Error bounds on the C2–C3 π bond order in [4]radialene

[4]Radialene, C₈H₈, is the planar ring C(CH₂)–C(CH₂)–C(CH₂)–C(CH₂), numbered 1 to 4 in that order, with C5 on C1, C6 on C2, C7 on C3 and C8 on C4. The ring atoms lie on a circle in the yz plane, with z pointing from its centre to C1 and numbers increasing from +z towards +y, and outside bonds are radial (120° angles within substituents). Its bonds, and their symmetric copies, are C1–C2 = 1.50, C1–C5 = 1.34 and C–H = 1.09 Å. Ĥ is the Coulomb Hamiltonian of 8 π electrons (48 more are frozen) in 8 orbitals: π₁² π₂² π₃² π₄² of Hartree–Fock (RHF) in cc-pVDZ, and the 4 virtual π combinations closest to the STO-3G space. Its rounded integrals define a finite-basis problem, not the continuum one. Energies are in mEh, with totals counted from E(RHF) = −307.511 Eh. The Fock levels are π₁ −514, π₂ −371, π₃ −371, π₄ −297, π₅ 155, π₆ 293, π₇ 293 and π₈ 483. Percentages are uncertified weights of vectors in excitations i → a of the RHF determinant (only the largest are listed).

ψ is the lowest of 492 ¹Ag states (in D₂h), and A is the C2–C3 π bond order, ½(u†v + v†u) summed over spin, for their atomic p_x orbitals u and v, averaged over its D₂h images. Operators are projected on these states. Atomic orbitals are the valence STO-3G functions, projected on the active orbitals and Löwdin-orthogonalized. Enclose ⟨A⟩ in ψ from the means E, a and standard deviations σ, Δ of Ĥ, A in trial states φ: configuration interaction truncated by excitation rank. A sharp floor under the second level may be used. Bounds are rounded outwards. Widths are taken from the printed bounds; other table entries, intermediate steps and diagnostics use unrounded values.

As an exception, ratios quoted in the text come from the printed numbers. Bounds on sin θ are rounded up, and the worst-case cos θ down.

The one-electron matrix of A has the rounded eigenvalues −0.25, 0 (×6), 0.25. Filling the unrounded ones from either end with 4 pairs gives A₋ = −0.5 ≤ A ≤ A₊ = 0.5. Shell by shell, RHF gives 2×0.1910 (π₁) − 2×0.0635 (π₄) ≈ 0.255. The determinant's Δ² = 2×0.109² (π₄ → π₈) + 2×0.106² (π₁ → π₅) ≈ 0.215², and its σ² = 277² is 7.3% π₃² → π₇², 7.3% π₂² → π₆² and 6.8% π₂ π₄ → π₅ π₆. The second ¹Ag level (34% π₄² → π₅²), rounded down, is β = 230. A verified Cholesky factorization of Ĥ − β plus a rank-one term proves that only ψ lies below it (this step needs the whole matrix, and is not timed below).

Write ψ = φ cos θ + χ sin θ, with χ ⊥ φ. Any admixture of levels above β adds to the spread of φ's energy, so (Temple, Eckart) tan θ ≤ σ/(β − E), which for CISD is 111.5/(230 + 94.1): at worst, sin θ = 0.3254 and cos θ = 0.9455. If B ⪰ 0 has mean b in φ, Cauchy–Schwarz gives ⟨B⟩ ≥ ⟨ψ|B|φ⟩²/b ≥ (b cos θ − Δ sin θ)²/b for a positive bracket (Weinhold). Here a = 0.246 and Δ = 0.2271. For B = A + 0.5 the bracket is 0.746×0.9455 − 0.2271×0.3254 = 0.631, so ⟨A⟩ ≥ −0.5 + 0.631²/0.746 ≈ 0.03. For B = 0.5 − A the bracket is 0.254×0.9455 − 0.2271×0.3254 = 0.166, so ⟨A⟩ ≤ 0.5 − 0.166²/0.254 ≈ 0.40.

The same steps for each trial state, with the milliseconds taken to find it, give:
φ | dimension | ms | E | σ | a | Δ | sin θ ≤ | lower | upper
RHF | 1 | <0.1 | 0.0 | 277 | 0.255 | 0.215 | 0.770 | −0.37 | A₊
CISD | 51 | 0.2 | −94.1 | 112 | 0.246 | 0.227 | 0.326 | 0.03 | 0.40
CISDT | 159 | 0.7 | −94.7 | 110 | 0.246 | 0.227 | 0.320 | 0.03 | 0.39
CISDTQ | 333 | 3 | −103.0 | 26.9 | 0.245 | 0.229 | 0.0807 | 0.203 | 0.282
CISDTQ5 | 441 | 6 | −103.1 | 24.9 | 0.245 | 0.229 | 0.0745 | 0.206 | 0.279
CISDTQ56 | 485 | 7 | −103.3 | 3.38 | 0.2446 | 0.229 | 0.0102 | 0.2398 | 0.2493

The RHF value, 0.25492, is first excluded by CISDTQ56, and that proves that correlation in this space lowers ⟨A⟩ by 0.0056 to 0.0152. The width at CISDTQ56 is 92% of 0.0103, the distance from RHF's 0.2549 to the uncertified true 0.2446.

Diagonalization (uncertified) gives E₀ = −103.34 and ⟨A⟩ = 0.24457, and locates the slack. For some of the trial states, the table compares the bound on sin θ that an exact E₀ would allow with the true value, and then shows what the error χ is made of and how much it changes ⟨A⟩:
φ | E − E₀ | Eckart's √((E − E₀)/(β − E₀)) | true sin θ | χ | unsigned cosine of χ and (A − a)φ | linear term, sin 2θ ⟨χ, Aφ⟩ | ⟨A⟩ − a
CISD | 9.3 | 0.17 | 0.091 | 77% quadruples | 0.025 | −0.0010 | −0.0014
CISDT | 8.7 | 0.17 | 0.086 | 85% quadruples | 0.014 | −0.00054 | −0.0011
CISDTQ | 0.34 | 0.032 | 0.013 | 72% 6-fold excitations | 0.015 | −8.9×10⁻⁵ | −0.00011
CISDTQ5 | 0.28 | 0.029 | 0.011 | 93% 6-fold excitations | 0.012 | −6.2×10⁻⁵ | −9.2×10⁻⁵
CISDTQ56 | 0.0037 | 0.0034 | 0.0011 | 62% 8-fold excitations | 0.0039 | −2.0×10⁻⁶ | −2.3×10⁻⁶

At CISDT, the bound on sin θ is 3.7 times the truth: it allows for an error only 333 above E₀, while the root-mean-square excitation is 1270. For CISDT, (A − a)φ is 87% singles and χ mainly quadruples, and taking the two as parallel overstates the linear term 71-fold.

With CISDTQ56's sin θ ≤ 0.0102, other observables are bounded too:
observable | range | RHF | a | Δ | lower | upper
C3–C7 spin correlation, the scalar product of the π spins on the two atoms, averaged over its D₂h images | [−0.75, 0.25] | −0.324 | −0.449 | 0.262 | −0.455 | −0.443
π population of C5, the number of electrons in its atomic orbital, averaged over its D₂h images | [0, 2] | 1.017 | 1.018 | 0.393 | 1.009 | 1.026